Squares of spin sums for a Heisenberg magnet on a wheel with six spokes

Site i has spin sᵢ and spin vector Sᵢ (ħ = 1). Enclose the lowest eigenvalue E₀ of
  (a) H = S₁·S₂ + S₁·S₆ + S₁·S₇ + S₂·S₃ + S₂·S₇ + 4S₃·S₄ + 4S₃·S₇ + S₄·S₅ + 4S₄·S₇ + S₅·S₆ + S₅·S₇ + S₆·S₇, with spin 5/2 on sites 1, 2, 3, 4, 5 and 6; 3/2 on site 7
  (b) H = S₁·S₂ + S₁·S₆ + S₁·S₇ + S₂·S₃ + S₂·S₇ + S₃·S₄ + S₃·S₇ + S₄·S₅ + S₄·S₇ + S₅·S₆ + S₅·S₇ + S₆·S₇, with all spins 5/2

Bounds are rounded outwards (lower ones down, upper ones up). Percentages come from the rounded numbers as printed, and those for product states are rounded up.

(a) Each Sᵢ² is a number, so any diagonal may be added to the matrix of couplings. The diagonal (2, 2, 5, 5, 2, 2, 5) makes it positive semidefinite:
  2H + 2S₁² + 2S₂² + 5S₃² + 5S₄² + 2S₅² + 2S₆² + 5S₇² = (1/2)(2S₁ + S₂ + S₆ + S₇)² + (1/2)(S₄ + 2S₅ + S₆ + S₇)² + (1/4)(−S₂ − S₄ + 2S₆)² + (1/20)(5S₂ + 4S₃ − S₄ + 2S₇)² + (3/35)(7S₃ + 7S₄ + 6S₇)² + (5/7)S₇².
So E₀ ≥ −[2·(35/4) + 2·(35/4) + 5·(35/4) + 5·(35/4) + 2·(35/4) + 2·(35/4) + 5·(15/4)]/2 = −705/8 = −88.125. Not every square can vanish:
  (2S₁ + S₂ + S₆ + S₇)² ≥ 19/4. With A = S₁ and B = S₂ + S₆ + S₇ it equals 2(A + B)² + 2A² − B², which is least when A + B, A and B have the spins 2, 5/2 and 9/2.
  (S₄ + 2S₅ + S₆ + S₇)² ≥ 19/4. With A = S₄ + S₆ + S₇ and B = S₅ it equals 2(A + B)² − A² + 2B², which is least when the spins are 2, 9/2 and 5/2.
  (−S₂ − S₄ + 2S₆)² ≥ 15. With A = S₂ + S₄ and B = S₆ it equals −2(A + B)² + 3A² + 6B², which is least when the spins are 13/2, 4 and 5/2.
  (7S₃ + 7S₄ + 6S₇)² ≥ 23. With A = S₃ + S₄ and B = S₇ it equals 42(A + B)² + 7A² − 6B², which is least when the spins are 1/2, 1 and 3/2.
  S₇² ≥ 15/4, as its spin is at least 3/2.
This adds [(1/2)·(19/4) + (1/2)·(19/4) + (1/4)·15 + (3/35)·23 + (5/7)·(15/4)]/2, and E₀ ≥ −81.55.

For an upper bound, take coherent spins in a plane, with sites 1 to 7 at 0°, 150°, 0°, 150°, 0°, 150°, 240°. Each bond gives its coupling times sᵢsⱼ times a cosine. Leaving out any zeros, ⟨H⟩ = (25/4)·(−√3/2) + (25/4)·(−√3/2) + (15/4)·(−1/2) + (25/4)·(−√3/2) + 25·(−√3/2) + 15·(−1/2) + (25/4)·(−√3/2) + (25/4)·(−√3/2) + (15/4)·(−1/2) = −45/4 − 225√3/8 ≤ −59.9639. For classical vectors of lengths sᵢ the same identity gives H ≥ −495/8, so no product state is more than 3.2% deeper.

To do better, take the state with
  S₂ + S₆ (spin 5) and S₁ coupled to spin 5/2 up, with scalar product −15 and ⟨S₁ᶻ⟩ = −25/14, ⟨S₂ᶻ⟩ = ⟨S₆ᶻ⟩ = 15/7
  S₄ + S₇ (spin 4) and S₃ + S₅ (spin 5) coupled to spin 1 down, with scalar product −24 and ⟨S₃ᶻ⟩ = ⟨S₅ᶻ⟩ = −3/2, ⟨S₄ᶻ⟩ = 5/4, ⟨S₇ᶻ⟩ = 3/4
In a group of sites at its largest spin p, Sᵢ acts as sᵢ/p times the group's spin, and an inner bond gives sᵢsⱼ. The moments follow from a rule: if spins p and q are coupled to total spin S with Sᶻ = S, the first has the mean z component [S(S+1) + p(p+1) − q(q+1)]/(2S + 2). A bond between separate factors of the state gives ⟨Sᵢᶻ⟩⟨Sⱼᶻ⟩. This gives ⟨H⟩ = −15/2 − 15/2 + (−25/14)·(3/4) + (15/7)·(−3/2) + (15/7)·(3/4) + 4·(−15/2) + 4·(−9/2) − 15/2 + 4·(15/4) + (−3/2)·(15/7) − 9/2 + (15/7)·(3/4) = −3615/56 ≤ −64.5535.

Hence −81.55 ≤ E₀ ≤ −64.5535, a gap of 26% of the trial energy's depth below the spectrum's mean (at 0).

(b) The diagonal (2, 2, 2, 2, 2, 2, 3/2) makes the couplings positive semidefinite:
  2H + 2S₁² + 2S₂² + 2S₃² + 2S₄² + 2S₅² + 2S₆² + (3/2)S₇² = (1/2)(2S₁ + S₂ + S₆ + S₇)² + (1/2)(S₂ + 2S₃ + S₄ + S₇)² + (1/4)(2S₂ − S₄ − S₆)² + (1/2)(S₄ + 2S₅ + S₆ + S₇)² + (3/4)(S₄ − S₆)².
So E₀ ≥ −[2·(35/4) + 2·(35/4) + 2·(35/4) + 2·(35/4) + 2·(35/4) + 2·(35/4) + (3/2)·(35/4)]/2 = −945/16 = −59.0625. Also
  (2S₁ + S₂ + S₆ + S₇)² ≥ 19/4. With A = S₁ and B = S₂ + S₆ + S₇ it equals 2(A + B)² + 2A² − B², which is least when the spins are 2, 5/2 and 9/2.
  (S₂ + 2S₃ + S₄ + S₇)² ≥ 19/4. With A = S₂ + S₄ + S₇ and B = S₃ it equals 2(A + B)² − A² + 2B², which is least when the spins are 2, 9/2 and 5/2.
  (2S₂ − S₄ − S₆)² ≥ 15. With A = S₂ and B = S₄ + S₆ it equals −2(A + B)² + 6A² + 3B², which is least when the spins are 13/2, 5/2 and 4.
  (S₄ + 2S₅ + S₆ + S₇)² ≥ 19/4. With A = S₄ + S₆ + S₇ and B = S₅ it equals 2(A + B)² − A² + 2B², which is least when the spins are 2, 9/2 and 5/2.
  (S₄ − S₆)² ≥ 5. With A = S₄ and B = S₆ it equals −(A + B)² + 2A² + 2B², which is least when the spins are 5, 5/2 and 5/2.
This adds [(1/2)·(19/4) + (1/2)·(19/4) + (1/4)·15 + (1/2)·(19/4) + (3/4)·5]/2, and E₀ ≥ −207/4 = −51.75.

For an upper bound, take coherent spins in a plane, with sites 1 to 7 at 0°, 210°, 0°, 210°, 0°, 210°, 90°. Then ⟨H⟩ = (25/4)·(−√3/2) + (25/4)·(−√3/2) + (25/4)·(−√3/2) + (25/4)·(−1/2) + (25/4)·(−√3/2) + (25/4)·(−√3/2) + (25/4)·(−1/2) + (25/4)·(−√3/2) + (25/4)·(−1/2) = −75/8 − 75√3/4 ≤ −41.8509. For classical vectors the same identity gives H ≥ −675/16, so no product state is more than 0.9% deeper.

To do better, take the state with
  S₂ + S₄ + S₆ (spin 15/2) and S₁ + S₃ + S₅ + S₇ (spin 10) coupled to spin 5/2 up, with scalar product −165/2 and ⟨S₁ᶻ⟩ = ⟨S₃ᶻ⟩ = ⟨S₅ᶻ⟩ = ⟨S₇ᶻ⟩ = 55/28, ⟨S₂ᶻ⟩ = ⟨S₄ᶻ⟩ = ⟨S₆ᶻ⟩ = −25/14
This gives ⟨H⟩ = −55/8 − 55/8 + 25/4 − 55/8 − 55/8 − 55/8 + 25/4 − 55/8 − 55/8 − 55/8 + 25/4 − 55/8 = −345/8 = −43.125.

Hence −51.75 ≤ E₀ ≤ −43.125, a gap of 20% of the trial energy's depth below the spectrum's mean (at 0).